Is there a gap in a qutrit chain with the moves 02 ↔ 20 and 12 ↔ 21?

Each site of an infinite chain has the states |0⟩, |1⟩, |2⟩, and H = Σhᵢ, where hᵢ acts on 2 consecutive sites as P₁ + P₂ + P₃, with orthogonal projectors on
P₁: 2|02⟩ − |20⟩
P₂: 3|12⟩ − |21⟩
P₃: the span of |10⟩, |22⟩
Bound Δ, the infimum of the positive spectrum over all finite defects and domain walls between zero-energy states.

All bounds are rounded outwards (lower ones down, upper ones up). The percentage after “at least” comes from the printed bounds, and is rounded down.

The moves conserve the counts N(1) and N(2). Up to period 3, the repeating patterns on which no term acts are 0 and 1.

Upper bounds. H maps a finite defect in such patterns only to other shapes and positions of it, and any positive level among these is at least Δ (z is the Bloch phase per step, tried at ±1). A search of hundreds of defects for low levels gave these examples:
- …111 000… cannot move. On it H = 1.
- …111 2 111… only hops, in steps of 1. On it 10H = 10 − 3z − 3z⁻¹. At z = 1 this is 2/5.
- …000 2 000… only hops, in steps of 1. On it 5H = 5 − 2z − 2z⁻¹. At z = 1 this is 1/5.

On 3 sites, h₁+h₂ splits the strings on which it acts into connected classes:
002 020 200: [[4,−2,0], [−2,5,−2], [0,−2,1]]/5, eigenvalues 0, 3/5, 7/5
010 (and 3 more with this spectrum): 1
012 021 201: [[9,−3,0], [−3,9,−4], [0,−4,2]]/10, characteristic polynomial x(25x² − 50x + 23), eigenvalues 0, (5 − √2)/5, (5 + √2)/5
022 202 220: [[9,−2,0], [−2,5,−2], [0,−2,6]]/5, eigenvalues 3/5, 7/5, 2
102 120 210: [[18,−4,0], [−4,11,−3], [0,−3,11]]/10, characteristic polynomial (x − 2)(25x² − 50x + 23), eigenvalues (5 − √2)/5, (5 + √2)/5, 2
112 121 211: [[9,−3,0], [−3,10,−3], [0,−3,1]]/10, eigenvalues 0, 7/10, 13/10
122 212 221: [[19,−3,0], [−3,10,−3], [0,−3,11]]/10, eigenvalues 7/10, 13/10, 2
222: 2

Lower bounds. Let εₘ be the least nonzero level of m consecutive terms with open ends. Terms more than 1 apart commute, so their products are ≥ 0, and ‖h‖ ≤ 1. Squaring the block and adding its translates, as Knabe did, then gives Δ ≥ (mεₘ − 1)/(m − 1). A semidefinite program also finds a γ for which H² − γH splits into positive m-term pieces and positive distant products, so Δ ≥ γ.
m | largest matrix | εₘ ≥ | in the class of | Knabe | unknowns in the program | γ | seconds
2 | 3 | 3/5 | 002 | 1/5 | 4 | 0.200000 | 0.03
3 | 6 | 0.4343 | 0002 | 0.151 | – | not run | 0.01
4 | 10 | 0.3527 | 00002 | 0.136 | – | not run | 0.03
5 | 20 | 0.3071 | 000002 | 0.133 | – | not run | 0.05
6 | 35 | 0.2792 | 0000002 | 0.135 | – | not run | 0.1
7 | 70 | 0.2608 | 00000002 | 0.1376 | – | not run | 0.4

A short certificate, checked exactly, is M = {h₁,h₂} + ΣᵢΣ_P aᵢ(P) Pᵢ ≥ 0, where h = ΣP:
projector | a₁, a₂ | 1 − Σa
P₁ | 2/5, 2/5 | 1/5
P₂, P₃ | 1/2, 3/10 | 1/5
The anticommutators have total weight 1 at distance 1, as in H², and farther terms commute and have products ≥ 0. So the translates of M add up to at most H² − (1/5)H, and Δ ≥ 1/5. On each class of connected states on which a term acts, M is
002 020 200: [[8,−12,4], [−12,18,−6], [4,−6,2]]/25, eigenvalues 0 (×2), 28/25
010 (and 1 more with this spectrum): 3/10
012 021 201: [[27,−33,12], [−33,51,−20], [12,−20,8]]/100, characteristic polynomial x(1250x² − 1075x + 46), eigenvalues 0, 0.0452, 0.815
022 202 220: [[111,−44,8], [−44,36,−32], [8,−32,49]]/50, characteristic polynomial 100x³ − 392x² + 327x − 6, eigenvalues 0.0188, 1.17, 2.73
100 (and 1 more with this spectrum): 1/2
102 120 210: [[242,−92,12], [−92,89,−51], [12,−51,55]]/100, eigenvalues 0.0736, 0.889, 2.90
112 121 211: [[27,−36,9], [−36,66,−18], [9,−18,5]]/100, characteristic polynomial x(5000x² − 4900x + 273), eigenvalues 0, 0.0593, 0.921
122 212 221: [[255,−72,9], [−72,50,−42], [9,−42,73]]/100, characteristic polynomial (5x − 14)(5000x² − 4900x + 273), eigenvalues 0.0593, 0.921, 14/5
222: 14/5

The certificate meets the last defect's level, so Δ = 1/5 exactly. The level ε₇ exceeds Δ by at least 30%.